Bounds from concavity in the extended Hubbard model on the square lattice at n = 1/3

Spin-½ electrons move on an infinite two-dimensional lattice. The bond vectors, in the lattice basis, are (1,0), (0,1). Each site has four bonds.

  H = Σ_bonds [−t T_ij + V n_i n_j] + Σ_sites U d_i,

with T_ij = Σ_σ (c†_iσ c_jσ + h.c.), n_i = n_i↑ + n_i↓ and d_i = n_i↑ n_i↓. Here t = 1, V = 2 and U = 12. There are n = 1/3 electrons per site, and e is the ground-state energy per site. What do energy bounds at other values of U prove about w = ⟨∂H/∂U⟩ per site, in any ground state at U = 12?

Bounds on e and w are rounded outwards (lower ones down, upper ones up), and a tiny safety margin can shift even round values. Gaps come from the printed numbers.

Here w = ⟨d_i⟩, averaged over equivalent terms. The ground state at U = 12 is a trial state at any other U, so e(U) ≤ e(12) + (U − 12)w. A lower bound at a larger U therefore limits w from below, and one at a smaller U from above.

Lower bounds come from Anderson's argument. In a symmetry-averaged state equivalent terms have equal means, so one cell of H − μ Σ n_i has the same mean as any cluster operator h with the same total coefficient for each type of term. That mean is at least the lowest level of h over all particle numbers. The coefficients are optimized on the sites 00 01 10 11, and then on 01 02 10 11 12 13 21 22, there with T_ij and S_i·S_j allowed on further pairs (S_i the spin at i), in 5 s a point. Sites are named by position, so 10 is the site at (1,0). Upper bounds are from mean-field states or strips in matrix-product states of bond dimension up to 64. The gap between the two is given relative to the energy that the upper bound gains over uncorrelated sites, filled at random so as to minimize just the on-site terms.

At U = 12, with sites numbered from 1 as listed, the coefficients on four sites, at μ = −0.71, round to
  h = −2(T_12 + T_13 + T_24 + T_34)/4 + 12(d_1 + d_2 + d_3 + d_4)/4 + 4(n_1 n_2 + n_1 n_3 + n_2 n_4 + n_3 n_4)/4 + 0.71(n_1 + n_2 + n_3 + n_4)/4.
With 0, 1, 2, … electrons the lowest levels are about 0.00, −0.823, −0.822, 1.09, 3.67, 8.44, 13.89, 21.24, 29.42. The proved minimum gives e ≥ −0.8226 − 0.71 × 1/3 ≥ −1.060.

At U = 24, the coefficients on four sites, at μ = −0.4, round to
  h = −2(T_12 + T_13 + T_24 + T_34)/4 + 24(d_1 + d_2 + d_3 + d_4)/4 + 4(n_1 n_2 + n_1 n_3 + n_2 n_4 + n_3 n_4)/4 + 0.4(n_1 + n_2 + n_3 + n_4)/4.
The levels are about 0.00, −0.900, −0.900, 1.18, 3.85, 11.38, 19.50, 29.70, 40.80. The proved minimum gives e ≥ −0.9001 − 0.4 × 1/3 ≥ −1.034.

The table's other lower bounds, including all those on 8 sites, come from separate certificates that are not shown. Unless stated otherwise, what follows uses the better lower bound in each row.
U | lower bound, 4 sites | lower bound, 8 sites | upper bound | uncorrelated sites | gap
0 | −1.188 | −0.965 | – | – | –
3 | −1.128 | −0.888 | – | – | –
6 | −1.094 | −0.851 | −0.558 | 0.444 | 29%
9 | −1.073 | −0.830 | – | – | –
12 | −1.060 | −0.816 | −0.532 | 0.444 | 29%
18 | −1.043 | −0.800 | – | – | –
24 | −1.034 | −0.791 | −0.515 | 0.444 | 29%
36 | −1.024 | −0.780 | – | – | –
48 | −1.018 | −0.775 | – | – | –

The chords from U = 12 are:
  to 0: w ≤ (−0.532 + 0.965)/12 ≤ 0.037
  to 3: w ≤ (−0.532 + 0.888)/9 ≤ 0.040
  to 6: w ≤ (−0.532 + 0.851)/6 ≤ 0.054
  to 9: w ≤ (−0.532 + 0.830)/3 ≤ 0.100
  to 18: w ≥ (−0.800 + 0.532)/6 ≥ −0.045
  to 24: w ≥ (−0.791 + 0.532)/12 ≥ −0.022
  to 36: w ≥ (−0.780 + 0.532)/24 ≥ −0.011
  to 48: w ≥ (−0.775 + 0.532)/36 ≥ −0.007
So −0.007 ≤ w ≤ 0.037, from U = 48 and 0. The trial state has 0.003 (uncertified). With four sites the range is −0.014 to 0.055. The short chord to 18 is not the best, and over so small a step the gap 0.284 amounts to 0.047 in w. The lower limit adds nothing to the obvious w ≥ 0.

At U = 6 the best chords go to 48 and 0: w ≥ (−0.775 + 0.558)/42 ≥ −0.006 and w ≤ (−0.558 + 0.965)/6 ≤ 0.068, against 0.007 in the trial state.
At U = 24 the best chords go to 48 and 3: w ≥ (−0.775 + 0.515)/24 ≥ −0.011 and w ≤ (−0.515 + 0.888)/21 ≤ 0.018, against 0.001 in the trial state.
These two ranges overlap, so they do not prove that w changes at all. Concavity also fills in the table: e(15) is at least the average of −0.816 and −0.800, so at least −0.808, and at most −0.532 + 3 × (0.037) ≤ −0.421.